Effective mass along ∇x from the ground state's density, in a simple cubic lattice with space group Pn3̄m

In the infinite continuum, H = −∇² + (∇²√ρ)/√ρ has ground state √ρ, where

ρ = 1 + 0.1 C₁ + 0.6 C₂
C₁ = cos(x + y) − cos(x − y) + cyclic
C₂ = cos x cos y cos z

For small k along ∇x the lowest band is φ|k|². Bound φ = m/m*, which is also a mean-field condensate's superfluid fraction at this density. “+ cyclic” adds the two images, under x → y → z → x, of all the terms before it in its sum.

Bounds are rounded outwards (lower ones down, upper ones up). Percentages come from the printed numbers.

For periodic u, the state √ρ exp(iκ(x + u)) has energy κ²J, where J = ⟨ρ|∇(x + u)|²⟩ is a mean over the cell. The best u is exact to order κ², so φ = min J. Subdividing the cell proves 0.39 ≤ ρ ≤ 1.61, so φ ≥ 0.39. By Cauchy–Schwarz, any conserved current also gives a lower bound. A uniform one gives φ ≥ 1/⟨1/ρ⟩ ≥ 0.90, and straight streamlines (Leggett) the mean of each line's harmonic mean, φ ≥ 0.92. At fixed x, ρ averages to 1, so no u(x) improves on φ ≤ 1.

Any u has a residual r = ∇·ρ∇(x + u), and correcting it would lower J by exactly ⟨r (−∇·ρ∇)⁻¹ r⟩. Replacing ρ there by its extremes puts the minimum between J − R/0.39 and J − R/1.61, where R = ⟨r (−∇²)⁻¹ r⟩. These ten waves are needed, with −∇²f = tf:

wave | t | mean square
f₁ = cos x sin y + cos x sin z | 2 | 1/2
f₂ = sin x cos y cos z | 3 | 1/8
f₃ = sin 2x | 4 | 1/2
f₄ = sin 2y cos z + cos y sin 2z | 5 | 1/2
f₅ = sin 2x sin y sin z | 6 | 1/8
f₆ = cos x cos 2y sin z + cos x sin y cos 2z | 6 | 1/4
f₇ = sin 2x cos 2y + sin 2x cos 2z | 8 | 1/2
f₈ = cos 2x sin 2y cos z + cos 2x cos y sin 2z | 9 | 1/4
f₉ = sin x sin 2y sin 2z | 9 | 1/8
f₁₀ = sin 2x cos 2y cos 2z | 12 | 1/8

∇x·∇C₁ = −2 f₁ and ∇x·∇C₂ = −f₂. So u = 0 has r = −0.2 f₁ − 0.6 f₂ and R = 0.2²×(1/2)/2 + 0.6²×(1/8)/3 ≈ 0.02500, giving 0.935 ≤ φ ≤ 0.985. Next vary u in f₁ and f₂.

−∇·(C₁∇f₁) = −f₁ − 2 f₃ − 6 f₅ + 3 f₆ + 2 f₇
−∇·(C₂∇f₁) = (1/2) f₄ + f₈
−∇·(C₁∇f₂) = −(3/2) f₄ + (5/2) f₈ − (5/2) f₉
−∇·(C₂∇f₂) = (1/4) f₃ + (1/2) f₇ + (3/4) f₁₀

With coefficients c₁ and c₂, J = 1 + 0.2 c₁ + 0.15 c₂ + 0.95 c₁² + 0.375 c₂². Near its minimum, u = −0.11 f₁ − 0.2 f₂ has J ≈ 0.97450 and
r = 0.009 f₁ + 0.008 f₃ + 0.003 f₄ − 0.066 f₅ + 0.033 f₆ + 0.082 f₇ + 0.116 f₈ − 0.05 f₉ + 0.09 f₁₀.
Then R ≈ 0.00108 (its largest parts being 39% from f₇, 35% from f₈ and 8.4% from f₅), so 0.9717 ≤ φ ≤ 0.9739. The best u has the symmetry of ∇x·∇ρ, and all such waves up to a cutoff give:

symmetrized waves in u | J ≤ | φ ≥ | φ ≤ | width/(1 − φ) | time
2 with t ≤ 3 | 0.9745 | 0.9718 | 0.9739 | 7.9% | 1 ms
6 with t ≤ 6 | 0.9744 | 0.9719 | 0.9738 | 7.1% | 1 ms
14 with t ≤ 12 | 0.97335 | 0.97319 | 0.97332 | 0.49% | 1 ms
32 with t ≤ 21 | 0.973288 | 0.973266 | 0.973283 | 0.064% | 3 ms
73 with t ≤ 38 | 0.97327781 | 0.97327716 | 0.97327766 | 0.0019% | 5 ms

So 1.02745602 ≤ m*/m ≤ 1.02745656. Second order in ρ − 1 gives 1 − 0.02500, which is provably too high, by about 6.4% of 1 − φ.

Changing the modulation gives:

ρ | second order | certified φ
1 + 0.05 C₁ + 0.3 C₂ | 0.9938 | [0.9936, 0.9937]
1 − 0.05 C₁ − 0.3 C₂ | 0.9938 | [0.9937, 0.9938]
1 + 0.6 C₂ | 0.9850 | [0.9845, 0.9846]
1 + 0.1 C₁ | 0.9900 | [0.9892, 0.9893]